The ground-state spin of Ni₁₀ as a polyhedron of 7 triangles and 3 pentagons

All 10 sites are Ni²⁺ (s = 1). H = Σ J Sᵢ·Sⱼ over 18 bonds (model values, cm⁻¹):
J = 10 on the path 1–2–…–10, 1–6, 1–10, 2–9, 2–10, 3–5, 4–8, 6–10, 7–10, 8–10
Without diagonalizing, which total spin from 0 to 10 has the least energy E(S)? M is the total Sᶻ.

Bounds are rounded outwards (lower ones down, upper ones up). Differences and the percentage come from the printed bounds.

Lieb–Mattis fails on the loop 1–2–10–1, with its 3 antiferromagnetic bonds. A best collinear state turns 2, 3, 6, 8 down and frustrates 1–10, 2–3, 4–5, 7–10, 9–10, for an energy −180 + 2×50 = −80 and |M| = 2. Others tie with it at |M| = 0.

S(A) sums the spins on the sites A, and a ⊗ b → c gives the sizes of two spins and of their sum. In a coupled state Sᵢ acts as gᵢS(A) (projection theorem), with g = 1 at first. Joining A to B adds the energy K times the product S(A)·S(B), where K = Σ J gᵢgⱼ over the bonds between them:
  Align S(1,7) to 2: g = 1/2.
  Align S(5,8) to 2: g = 1/2.
  S₄ with S(5,8), 1 ⊗ 2 → 1: product (2 − 2 − 6)/2 = −3, K = 2×10×(1/2) = 10, energy −30; g scales by (2 − 3)/2 = −1/2 and 3/2.
  S(1,7) with S₆, 2 ⊗ 1 → 1: product (2 − 6 − 2)/2 = −3, K = 2×10×(1/2) = 10, energy −30; g scales by (6 − 3)/2 = 3/2 and −1/2.
  S₂ with S(4,5,8), 1 ⊗ 1 → 2: product (6 − 2 − 2)/2 = 1, K = 0, energy 0; g scales by 1/2 and 1/2.
  S(1,6,7) with S₉, 1 ⊗ 1 → 2: product (6 − 2 − 2)/2 = 1, K = 0, energy 0; g scales by 1/2 and 1/2.
  S(2,4,5,8) with S₃, 2 ⊗ 1 → 1: product (2 − 6 − 2)/2 = −3, K = 10×(1/2) + 10×(−1/4) + 10×(3/8) = 6.25, energy −18.75; g scales by (6 − 3)/2 = 3/2 and −1/2.
  S(1,6,7,9) with S(2,3,4,5,8), 2 ⊗ 1 → 1: product (2 − 6 − 2)/2 = −3, K = 10×(3/8)×(3/4) + 10×(−1/4)×(9/16) + 10×(3/8)×(9/16) + 10×(1/2)×(3/4) + 10×(1/2)×(9/16) = 645/64, energy −1935/64; g scales by (6 − 3)/2 = 3/2 and −1/2.
  S(1…9) with S₁₀, 1 ⊗ 1 → 0: product (0 − 2 − 2)/2 = −2, K = 2×10×(9/16) + 2×10×(−3/8) + 10×(−9/32) + 10×(3/4) = 8.4375, energy −16.875.
So min E ≤ −2×30 − 18.75 − 1935/64 − 16.875 = −8055/64, with S = 0. A matrix-product state certifies E(0) ≤ −137.62. Any sector with a lower bound above that is out.

Split H − 30M into solvable pieces, whose minima add up to a lower bound. M′ is a piece's own M:
  10 S₂·S₃ − 10M′ is least at 1 ⊗ 1 → 0: 10×(−2) − 10×0 = −20; likewise S₄·S₈ and S₅·S₆
  5 S₂·S(1,9) − 10M′ is least at 1 ⊗ 2 → 1: 5×(−3) − 10×1 = −25; likewise S₆·S(1,7) and S₈·S(7,9)
  2.5 S(1,2,10)² − 5M′ is least at spin 0: 2.5×0 − 5×0 = 0; likewise S(1,6,10)², S(2,9,10)², S(6,7,10)², S(7,8,10)² and S(8,9,10)²
  5 S(3,4,5)² − 20M′ is least at spin 1: 5×2 − 20×1 = −10
Bonds in several pieces get their full J: 2×5 = 10 on 1–2, 1–10, 2–10 (and bonds equivalent by symmetry). The pieces' fields total 2×10 + 2×5 = 30 on 1, 2, 6, 7, 8, 9; 20 + 10 = 30 on 3, 4, 5; 6×5 = 30 on 10. Subtract the squares' s(s+1) terms, 120. The sum is −3×20 − 3×25 − 10 − 120 = −265, so at M = S, E(S) ≥ −265 + 30S. That reaches −137.62 at S ≈ 4.25, and excludes S ≥ 5.

A moment bound minimizes ⟨H⟩ requiring only ⟨O†O⟩ ≥ 0 for spin polynomials O of a given degree (at degree 3, scalars and vectors on connected sites), and that S² acts as S(S+1) in the moments used. Optimality adds two facts about a sector's lowest state: ⟨[H, Sᵢ·Sⱼ×Sₖ]⟩ = 0, and ⟨[O, [H, O]]⟩ ≥ 0 for O = Σ c Sᵢ·Sⱼ. Certified bounds on E(S) (costs are for S = 0), with a dash where one wasn't run:
S | multiplets | degree 1 (12 moments, <0.1 s) ≥ | degree 2 (216, 0.2 s) ≥ | + optimality (216, 0.3 s) ≥ | + degree 3 (1267, 2 s) ≥ | trial ≤
0 | 603 | −185.64 | −145.43 | −144.48 | −141.06 | −137.62
1 | 1585 | −190.13 | −144.64 | −143.61 | −140.38 | −136.39
2 | 2025 | −185.30 | −137.46 | – | – | –
3 | 1890 | −173.81 | −123.11 | – | – | –
4 | 1398 | −155.78 | −101.86 | – | – | –
The spins not listed are already excluded.

Degree 1 removes none; degree 2 removes S = 2, 3 and 4; optimality removes none; degree 3 removes none. E(0) is enclosed to 3.44 cm⁻¹ (2.5% of 137.62). The bounds don't decide between S = 0 and 1. The trial energy for S = 1 is 1.23 cm⁻¹ above that for 0, and E(1) is enclosed to 3.99.

Uncertified, symmetrized ⟨Sᵢ·Sⱼ⟩ at S = 0 in the last relaxation (trial state in brackets), for one bond of each symmetry class: −1.07 (−1.05) on 1–2, −1.15 (−1.22) on 1–10, −1.08 (−1.08) on 2–3, 0.44 (0.53) on 2–10, −0.77 (−0.72) on 3–4.